Temple's bound with a proved gap for an open chain of 9 sites in the Hubbard model

The nine sites have one orbital each, and the eight bonds are 1–2–…–9. The Hamiltonian is H = −t Σ hᵢⱼ + U Σ nᵢ↑nᵢ↓, where hᵢⱼ = Σσ (c†ᵢσ cⱼσ + h.c.) hops along a bond. Here t = 1 and U = 1, so energies are in units of t.

With seven electrons and total spin 1/2, this finite lattice model has 6,048 multiplets, with energies E₀ ≤ E₁ ≤ …. We bound E₀ from both sides, using only products of the Hamiltonian with vectors.

Bounds are rounded outwards: lower ones (including Temple's ρ) down, and upper ones (the mean energies) up. Differences and percentages come from the printed numbers.

Temple's inequality says that a state with mean energy m and variance σ² gives E₀ ≥ m − σ²/(ρ − m), provided that m < ρ ≤ E₁. It follows from ⟨(H − E₀)(H − ρ)⟩ ≥ 0. A Ritz value for E₁ is an upper bound, so it can't serve as ρ. But the repulsion is positive, so no level Eⱼ falls as U grows, and at U = 0 all are known. The one-electron levels are ±1.9021, ±1.6180, ±1.1756, ±0.6180 and 0. Listing their occupations from the lowest up, the free doublets begin:

level | occupations | energy
E₀ | 2221 | −10.0094
E₁ | 2212 | −9.4518
E₂ | 22201 | −9.3914
E₃ | 2122 | −9.0094
E₄–E₅ | 22111 | −8.8338
E₆ | 222001 | −8.7734
E₇ | 1222 | −8.7253
E₈–E₉ | 21211 | −8.3914
E₁₀ | 22021 | −8.2762

The free E₁ gives ρ = −9.452, but at U = 1 the best trial state has m = −8.8007322, which is above it. So start from E₁₀ ≥ −8.277 and raise U in steps, with the start and the steps planned from the numerical low spectrum up to the final U. Eⱼ ≥ x means that at most j levels lie below x, so finding i of them in a window under x leaves at most j − i below the window, there and at all larger U. Residuals verify each value to 10⁻⁴ (0.1 s in all, without the planning).

U | known | eigenvalues found below that | conclusion
0.05 | E₁₀ ≥ −8.277 | −8.3220, −8.3220 | E₈ ≥ −8.323
0.3 | E₈ ≥ −8.323 | −8.3381, −8.3752, −8.4265, −8.4362 | E₄ ≥ −8.437
0.45 | E₄ ≥ −8.437 | −8.4415 | E₃ ≥ −8.442
0.75 | E₃ ≥ −8.442 | −8.4468, −8.5426 | E₁ ≥ −8.543

So ρ = −8.543 is valid at U = 1, whereas such a chain from E₄ or E₈ is estimated to end near −9.00 or −8.71. The trial states are Lanczos vectors grown from the free ground doublet, which has Σ⟨nᵢ↑nᵢ↓⟩ = 2×0.088 + 2×0.215 + 2×0.132 + 3×0.160 = 1.350, and so m ≈ −10.0094 + 1×1.350. The tridiagonal matrix begins with −8.66, −3.49, −2.30, −0.14, −0.46 on its diagonal and 0.81, 1.70, 3.40, 3.66 beside it. Lehmann's bound is Temple's for the vector of the same Krylov space that makes it highest. Widths are shares of the 0.142 that m gains in all.

Lanczos steps | m ≥ E₀ | σ² | ρ − m | Temple | width | Lehmann | width
0 | −8.659 | 0.663 | 0.116 | −14.4 | 4043% | −14.4 | 4043%
1 | −8.784 | 0.0666 | 0.241 | −9.07 | 201% | −9.04 | 180%
2 | −8.795 | 0.0215 | 0.252 | −8.881 | 61% | −8.859 | 45%
3 | −8.7988 | 0.00637 | 0.2558 | −8.824 | 18% | −8.817 | 13%
4 | −8.7998 | 0.00373 | 0.2568 | −8.815 | 11% | −8.8076 | 5.5%
6 | −8.8005 | 0.000700 | 0.2575 | −8.8033 | 2.0% | −8.8021 | 1.1%
8 | −8.800712 | 0.000108 | 0.257712 | −8.80114 | 0.30% | −8.80096 | 0.17%
10 | −8.8007322 | 0.0000103 | 0.2577322 | −8.800773 | 0.029% | −8.800760 | 0.020%

Taking E₀ ≈ −8.8007322, after one step the upper bound is off by 0.017 and Temple's by 0.27. The inequality allows the admixed states to sit at ρ, 0.258 above E₀, while their typical excitation energy σ²/(m − E₀) is 0.0666/0.017 ≈ 3.9. The numerical E₁ ≈ −8.280 in place of ρ would narrow Temple's last bracket by a factor of 2.02. Temple's last bound is −8.800773, and Lehmann's best gives −8.800760 ≤ E₀ ≤ −8.8007322. This doublet is nondegenerate, with the next at least 0.2577322 higher.